Consistent marginals for the spin-1 Heisenberg sawtooth chain with biquadratic exchange

Each cell n ∈ ℤ has spins aₙ and bₙ of length 1 (ħ = 1), and

H = Σₙ [aₙ·bₙ + bₙ·aₙ₊₁ + 0.75 aₙ·aₙ₊₁ − (aₙ·bₙ)² − (bₙ·aₙ₊₁)² − 0.75 (aₙ·aₙ₊₁)²].

Bound the ground-state energy per cell, e, by requiring a cluster's density matrix to look translation invariant.

Gaps and percentages come from the printed, rounded numbers, unless stated otherwise.

On the consecutive sites a₁, b₁, a₂, b₂, a₃ (written a₁…a₃), sharing each term equally among its copies gives

K = (1/2) (a₁·b₁ + a₂·b₂ + b₁·a₂ + b₂·a₃) + (3/8) (a₁·a₂ + a₂·a₃) − (1/2) [(a₁·b₁)² + (a₂·b₂)² + (b₁·a₂)² + (b₂·a₃)²] − (3/8) [(a₁·a₂)² + (a₂·a₃)²],

whose translates add up to H. The lowest sectors of K begin at −7.299 for total spin 0 (6 multiplets), −9.157 for 1 (15) and −6.851 for 2 (15). So e ≥ −9.157 (bounds are verified and rounded outwards). Averaged over translations, the true state has the same reduced density matrix (marginal) on a₁b₁a₂ and a₂b₂a₃, and minimizing ⟨K⟩ under that condition raises the bound to −8.933. To see what matters, each row below requires one more operator to have the same mean on all its copies in the cluster. Each was picked for its gain and simplicity, from up to 13 tried at that step.

operator | copies' means in the previous optimal density matrix | e ≥ | part of the full gain so far | lost if only this row is dropped (from unrounded values)
(aₙ·bₙ)² | 3.35, 2.44 | −8.984 | 77% | 4%
(bₙ·aₙ₊₁)² | 2.82, 3.10 | −8.941 | 96% | 7%
{bₙ·aₙ, aₙ·aₙ₊₁} (anticommutator) | −1.96, −1.87 | −8.939 | 97% | 1%
bₙ·aₙ₊₁ | −1.039, −1.052 | −8.937 | 98% | 0.8%

The multipliers of these conditions add terms that cancel between translates. Rounded, they give the certificate

K′ = 0.5 a₁·b₁ + 0.5 a₂·b₂ + 0.8 b₁·a₂ + 0.2 b₂·a₃ + 0.375 a₁·a₂ + 0.375 a₂·a₃ − 0.3 (a₁·b₁)² − 0.7 (a₂·b₂)² − 0.8 (b₁·a₂)² − 0.2 (b₂·a₃)² − 0.375 (a₁·a₂)² − 0.375 (a₂·a₃)² − 0.1 {b₁·a₁, a₁·a₂} + 0.1 {b₂·a₂, a₂·a₃}.

The lowest sectors of K′ begin at −7.953 for total spin 0, −8.94702 for 1 and −7.854 for 2. So e ≥ −8.948. The last row's −8.937 uses the multipliers before rounding, and the full −8.933 uses all the conditions, in separate certificates.

Matrix-product states of bond dimension χ give e ≤ −7.452 (χ = 2), −8.577 (χ = 4), −8.638 (χ = 8), −8.674 (χ = 16) and −8.679 (χ = 32). The best product state found has −6.022, so the correlation energy is about 2.657. The table's three lower bounds impose no condition, equal means for the terms of H, and equal marginals. The gap from the third to −8.679 is given relative to the correlation energy.

best cluster tried of each length | states | no condition | terms of H | marginals | gap | time
a₁b₁a₂ | 27 | −9.351 | −9.351 | −9.351 | 25% | 0.03 s
a₁…b₂ | 81 | −9.351 | −9.351 | −9.351 | 25% | 0.05 s
a₁…a₃ | 243 | −9.157 | −8.940 | −8.933 | 9.6% | 0.09 s
a₁…b₃ | 729 | −9.149 | −8.923 | −8.922 | 9.1% | 0.2 s
a₁…a₄ | 2187 | −9.051 | −8.817 | −8.808 | 4.9% | 0.5 s
a₁…b₄ | 6561 | −9.029 | −8.809 | −8.808 | 4.9% | 6 s

Hence −8.808 ≤ e ≤ −8.679. The lower bound comes from the marginals on a₁…a₄, by a separate certificate that is not printed. On a₁…b₄, operators outside H close 0.8% of the gap left at −8.809.

uncertified mean | optimum on 5 spins | on 8 | trial state
aₙ·bₙ | −1.040 | −1.040 | −1.506
bₙ·aₙ₊₁ | −1.040 | −1.040 | −0.538
aₙ·aₙ₊₁ | 0.145 | 0.163 | 0.137
(aₙ·bₙ)² | 2.854 | 2.822 | 3.406
(bₙ·aₙ₊₁)² | 2.854 | 2.822 | 2.148
(aₙ·aₙ₊₁)² | 1.672 | 1.608 | 1.579
{bₙ·aₙ, aₙ·aₙ₊₁} | −1.926 | −1.885 | −1.104

The optimum has entropy 1.58 bits on a₁…a₃ but 2.21 on a₁b₁a₂, a drop that no translation-invariant state can have. On a₁…b₄ the drop is 2.1 bits.

With coefficient g on O = (aₙ·aₙ₊₁)², equal marginals within a₁…a₄ and freshly optimized trial states with χ ≤ 16 give:

g | e ≥ | e ≤ | product state | gap | ⟨O⟩ at the optimum | in the trial state
−0.375 | −8.238 | −8.114 | −5.625 | 5.0% | 1.438 | 1.423
−0.75 | −8.808 | −8.674 | −6.022 | 5.1% | 1.608 | 1.571
−1.125 | −9.449 | −9.296 | −6.581 | 5.6% | 1.811 | 1.766
−1.5 | −10.167 | −9.997 | −7.222 | 6.1% | 2.017 | 1.969
−2.25 | −11.814 | −11.596 | −8.617 | 7.3% | 2.357 | 2.270